Classical Heisenberg spins on the fcc lattice, with J₁, J₂, J₃, J₄ and J₅

The infinite fcc lattice consists of the integer points (x, y, z) with x + y + z even, with metric R² = x² + y² + z². Each site has a classical unit vector S in three dimensions, and H = Σ J Sᵢ·Sⱼ, counting each pair once, with couplings labelled by symmetry class.

class | R² | example | pairs per site
1 | 2 | (0,0,0) to (1,1,0) | 6
2 | 4 | (0,0,0) to (2,0,0) | 3
3 | 6 | (0,0,0) to (2,1,1) | 12
4 | 8 | (0,0,0) to (2,2,0) | 6
5 | 10 | (0,0,0) to (3,1,0) | 12

Bound the ground-state energy per site, E₀, for (J₁, J₂, J₃, J₄, J₅) = (−6, 5, 3, −3, 3), (4, 1, −4, 1, −4), (4, 4, 4, 3, 1) and (10, 4, 6, 5, 1).

Decimal bounds are rounded outwards (lower ones down, upper ones up). The field that saturates the spins is rounded up, and gaps come from the printed bounds.

The Luttinger–Tisza method relaxes |S| = 1 on every site to ⟨|S|²⟩ = 1 on average. The energy is then a quadratic form in Fourier modes, so E₀ ≥ min λ(k), where λ is Λ = ½ Σ J e^(ik·r), summed over the separations r. Here k·r = ux + vy + wz.
Λ = 2J₁(cos u cos v + cos u cos w + cos v cos w) + J₂(cos 2u + cos 2v + cos 2w) + 4J₃(cos 2u cos v cos w + cos u cos 2v cos w + cos u cos v cos 2w) + 2J₄(cos 2u cos 2v + cos 2u cos 2w + cos 2v cos 2w) + 2J₅(cos 3u cos v + cos 3u cos w + cos u cos 3v + cos u cos 3w + cos 3v cos w + cos v cos 3w)

Symmetric points of the zone give:
k₁ = (0°, 0°, 0°): 6J₁ + 3J₂ + 12J₃ + 6J₄ + 12J₅
k₂ = (180°, 0°, 0°): 3J₂ + 6J₄ − 2J₁ − 4J₃ − 4J₅
k₃ = (180°, 90°, 0°): J₂ + 4J₃ − 2J₁ − 2J₄ − 4J₅
k₄ = (90°, 90°, 90°): 6J₄ − 3J₂

For (−6, 5, 3, −3, 3), in terms of each class's mean C = ⟨Sᵢ·Sⱼ⟩, the energy per site is E = −36C₁ + 15C₂ + 36C₃ − 18C₄ + 36C₅ ≥ −141. A squared sum of the spins a, b, c, … of a cluster is never negative, and averaging it over the cluster's symmetry images constrains these means. Brackets give the classes of its pairs. Elaborate squares can do better than simple ones, but are listed only where they match the best bound from λ.
On the rectangle a (1,−1,0), b (2,0,0), c (−1,1,0), d (0,2,0) [ab, cd in class 1; ac, bd in 4; ad, bc in 5], ⟨|b + c − a − d|²⟩ = 4 − 4C₁ − 4C₄ + 4C₅, so L₁ = 1 − C₁ − C₄ + C₅ ≥ 0.
On the 5-site cluster a (2,1,−1), b (0,0,0), c (1,1,0), d (0,2,0), e (2,1,1) [ac, bc, cd, ce in 1; ae, bd in 2; ab, ad, be, de in 3], L₂ = ⟨|a + b − c + d + e|²⟩ = 5 − 8C₁ + 4C₂ + 8C₃ ≥ 0.
On a (1,0,−1), b (0,0,0), c (−1,1,0), d (2,2,0), e (1,0,1) [ab, bc, be in 1; ae in 2; ac, ad, ce, de in 3; bd in 4; cd in 5], L₃ = ⟨|a − b + c + d + e|²⟩ = 5 − 6C₁ + 2C₂ + 8C₃ − 2C₄ + 2C₅ ≥ 0.
On a (1,0,−1), b (0,0,0), c (2,0,0), d (1,3,0), e (1,0,1) [ab, ac, be, ce in 1; ae, bc in 2; ad, bd, cd, de in 5], ⟨|a + b + c + 2d + e|²⟩ = 8 + 8C₁ + 4C₂ + 16C₅, so L₄ = 2 + 2C₁ + C₂ + 4C₅ ≥ 0.
On a (0,0,0), b (1,1,0), c (3,1,0), d (0,2,0) [ab, bd in 1; ad, bc in 2; ac, cd in 5], ⟨|a − b + c + d|²⟩ = 4 − 4C₁ + 4C₅, so L₅ = 1 − C₁ + C₅ ≥ 0. So E + 177/4 = (45/4)L₁ + (9/8)L₂ + (27/8)L₃ + (15/4)L₄ + 3L₅ ≥ 0.
In floating point, λ = 33, −15, 23, −33 at the symmetric points. A numerical search suggests the line k = (q, q, q). Along it, with t = cos 2q, λ = 36t² + 33t − 36, which is least at t = −11/24, where it is −697/16. The least found is −43.5625, at k = (58.6°, 58.6°, 58.6°). A grid of N steps along each reciprocal period misses at most B(2π/N)²/8, where B sums bounds on Λ's second derivatives in those phases. With B = 639, the grids N = 8, 64, 8192 (refined only where needed, in interval arithmetic) have the least λ = −41.3345, −43.5564, −43.5625, and so prove E₀ ≥ −90.7, −44.33, −43.5626, in 0.4 s.
Coplanar spins at azimuth k·r on the site at r, with k = (58.6°, 58.6°, 58.6°), all at polar angle 90° (as whenever none is given), have C = (0.27145, −0.45710, −0.12408, 0.20894, −0.51961) and E ≤ −43.5624. So −43.5626 ≤ E₀ ≤ −43.5624. Relative to the size of the upper bound, the gaps were 224% (bonds), 1.6% (squares) and 0.00046% (Luttinger–Tisza, all from the grid and rounding). The lower bound used only ⟨|S|²⟩ = 1, so it holds for every mode. The uniform mode has eigenvalue 33, so at magnetization M, E ≥ −43.5626 + 76.5626M², and a field h ≥ 153.13, which adds −hM, saturates the spins.

For (4, 1, −4, 1, −4), E = 24C₁ + 3C₂ − 48C₃ + 6C₄ − 48C₅ ≥ −129.
On (2,0,0), (1,1,0), (0,−1,1) [ab in 1; ac, bc in 3], ⟨|a + b − 2c|²⟩ = 6 + 2C₁ − 8C₃, so L₆ = 3 + C₁ − 4C₃ ≥ 0.
On (0,0,0), (2,2,0), (1,1,2) [ac, bc in 3; ab in 4], ⟨|2c − a − b|²⟩ = 6 − 8C₃ + 2C₄, so L₇ = 3 − 4C₃ + C₄ ≥ 0.
On (0,0,0), (3,1,0), (0,2,0) [ac in 2; ab, bc in 5], ⟨|a − 2b + c|²⟩ = 6 + 2C₂ − 8C₅, so L₈ = 3 + C₂ − 4C₅ ≥ 0.
On the tetrahedron a (0,0,0), b (3,1,0), c (3,0,1), d (0,1,1) [ad, bc in 1; ab, ac, bd, cd in 5], ⟨|a − b − c + d|²⟩ = 4 + 4C₁ − 8C₅, so L₉ = 1 + C₁ − 2C₅ ≥ 0. So E + 63 = 6L₆ + 6L₇ + 3L₈ + 18L₉ ≥ 0.
Here λ = −63, 33, −9, 3 at the symmetric points. The least found is −63, at k₁.
Collinear spins with k = (0°, 0°, 0°) have C = (1, 1, 1, 1, 1) and E = −63. So E₀ = −63. The gaps were 105% (bonds) and 0 (squares).

For (4, 4, 4, 3, 1), E = 24C₁ + 12C₂ + 48C₃ + 18C₄ + 12C₅ ≥ −114.
On a (1,−1,0), b (0,0,0), c (2,0,0), d (−1,1,0), e (0,2,0), f (2,2,0) [ab, ac, bd, de in 1; bc, be, cf, ef in 2; ad, bf, ce in 4; ae, af, cd, df in 5], ⟨|a + b + c + d + e + f|²⟩ = 6 + 8C₁ + 8C₂ + 6C₄ + 8C₅, so L₁₀ = 3 + 4C₁ + 4C₂ + 3C₄ + 4C₅ ≥ 0.
On a (0,1,−1), b (2,1,−1), c (0,0,0), d (2,2,0), e (1,0,1), f (1,2,1) [ac, bd, ce, df in 1; ab, ef in 2; ad, ae, af, bc, be, bf, cf, de in 3; cd in 4], ⟨|a + b + c + d + e + f|²⟩ = 6 + 8C₁ + 4C₂ + 16C₃ + 2C₄, so L₁₁ = 3 + 4C₁ + 2C₂ + 8C₃ + C₄ ≥ 0.
On a (0,0,0), b (2,2,0), c (0,1,1), d (2,1,1), e (2,0,2), f (0,2,2) [ac, bd, cf, de in 1; cd in 2; ad, bc, ce, df in 3; ab, ae, af, be, bf, ef in 4], ⟨|a + b + c + d + e + f|²⟩ = 6 + 8C₁ + 2C₂ + 8C₃ + 12C₄, so L₁₂ = 3 + 4C₁ + C₂ + 4C₃ + 6C₄ ≥ 0.
On the tetrahedron a (1,−1,0), b (0,2,0), c (−1,0,1), d (2,1,1) [ac, ad, bc, bd in 3; ab, cd in 5], ⟨|a + b + c + d|²⟩ = 4 + 8C₃ + 4C₅, so L₁₃ = 1 + 2C₃ + C₅ ≥ 0. So E + 26 = L₁₀ + 3L₁₁ + 2L₁₂ + 8L₁₃ ≥ 0.
Here λ = 114, 2, 2, 6 at the symmetric points. The least found is −105/8, at k = (100.5°, 46.9°, 0°). With B = 486, the grids N = 8, 64, 8192 have the least λ = −12.4142, −13.1234, −13.1250, and so prove E₀ ≥ −49.9, −13.71, −13.1251, in 8 s.
Coplanar spins with k = (100.5°, 46.9°, 0°) have C = (0.125507, 0.000049, −0.250110, −0.312661, 0.124621) and E ≤ −13.1249. So −13.1251 ≤ E₀ ≤ −13.1249. The gaps were 769% (bonds), 98% (squares) and 0.0015% (Luttinger–Tisza, all from the grid and rounding).

For (10, 4, 6, 5, 1), E = 60C₁ + 12C₂ + 72C₃ + 30C₄ + 12C₅ ≥ −186.
On a (0,0,0), b (1,1,0), c (2,2,0), d (1,0,1), e (2,0,2), f (0,2,2) [ab, ad, bc, bd, de in 1; be, bf, cd, df in 3; ac, ae, af, ce, cf, ef in 4], ⟨|a + b + c + d + e + f|²⟩ = 6 + 10C₁ + 8C₃ + 12C₄, so L₁₄ = 3 + 5C₁ + 4C₃ + 6C₄ ≥ 0.
On a (0,0,0), b (2,2,0), c (0,1,1), d (1,2,1), e (2,0,2), f (1,1,2) [ac, bd, cd, cf, df, ef in 1; ad, af, bc, bf, ce, de in 3; ab, ae, be in 4], ⟨|a + b + c + d + e + f|²⟩ = 6 + 12C₁ + 12C₃ + 6C₄, so L₁₅ = 1 + 2C₁ + 2C₃ + C₄ ≥ 0.
On a (1,0,−1), b (1,−1,0), c (2,0,0), d (−1,1,0), e (0,2,0), f (1,0,1) [ab, ac, bc, bf, cf, de in 1; af in 2; ad, ae, df, ef in 3; bd, ce in 4; be, cd in 5], ⟨|a + b + c + d + e + f|²⟩ = 6 + 12C₁ + 2C₂ + 8C₃ + 4C₄ + 4C₅, so L₁₆ = 3 + 6C₁ + C₂ + 4C₃ + 2C₄ + 2C₅ ≥ 0. So E + 734/19 = (74/19)L₁₁ + (68/19)L₁₃ + (44/19)L₁₄ + (72/19)L₁₅ + (80/19)L₁₆ ≥ 0.
Here λ = 186, −6, −6, 18 at the symmetric points. A numerical search suggests the line k = (q, 0, 0). Along it, with t = cos q, λ = 16t³ + 96t² + 80t − 6, which is least at t = −0.4725. The least found is −24.0552, at k = (118.2°, 0°, 0°). With B = 720, the grids N = 8, 64, 8192 have the least λ = −21.4853, −24.0551, −24.0552, and so prove E₀ ≥ −77.1, −24.93, −24.0553, in 1 s.
Coplanar spins with k = (118.2°, 0°, 0°) have C = (0.0183, 0.4822, −0.4995, −0.0356, 0.5077) and E ≤ −24.0552. So −24.0553 ≤ E₀ ≤ −24.0552. The gaps were 673% (bonds), 61% (squares) and 0.00042% (Luttinger–Tisza, all from the grid and rounding).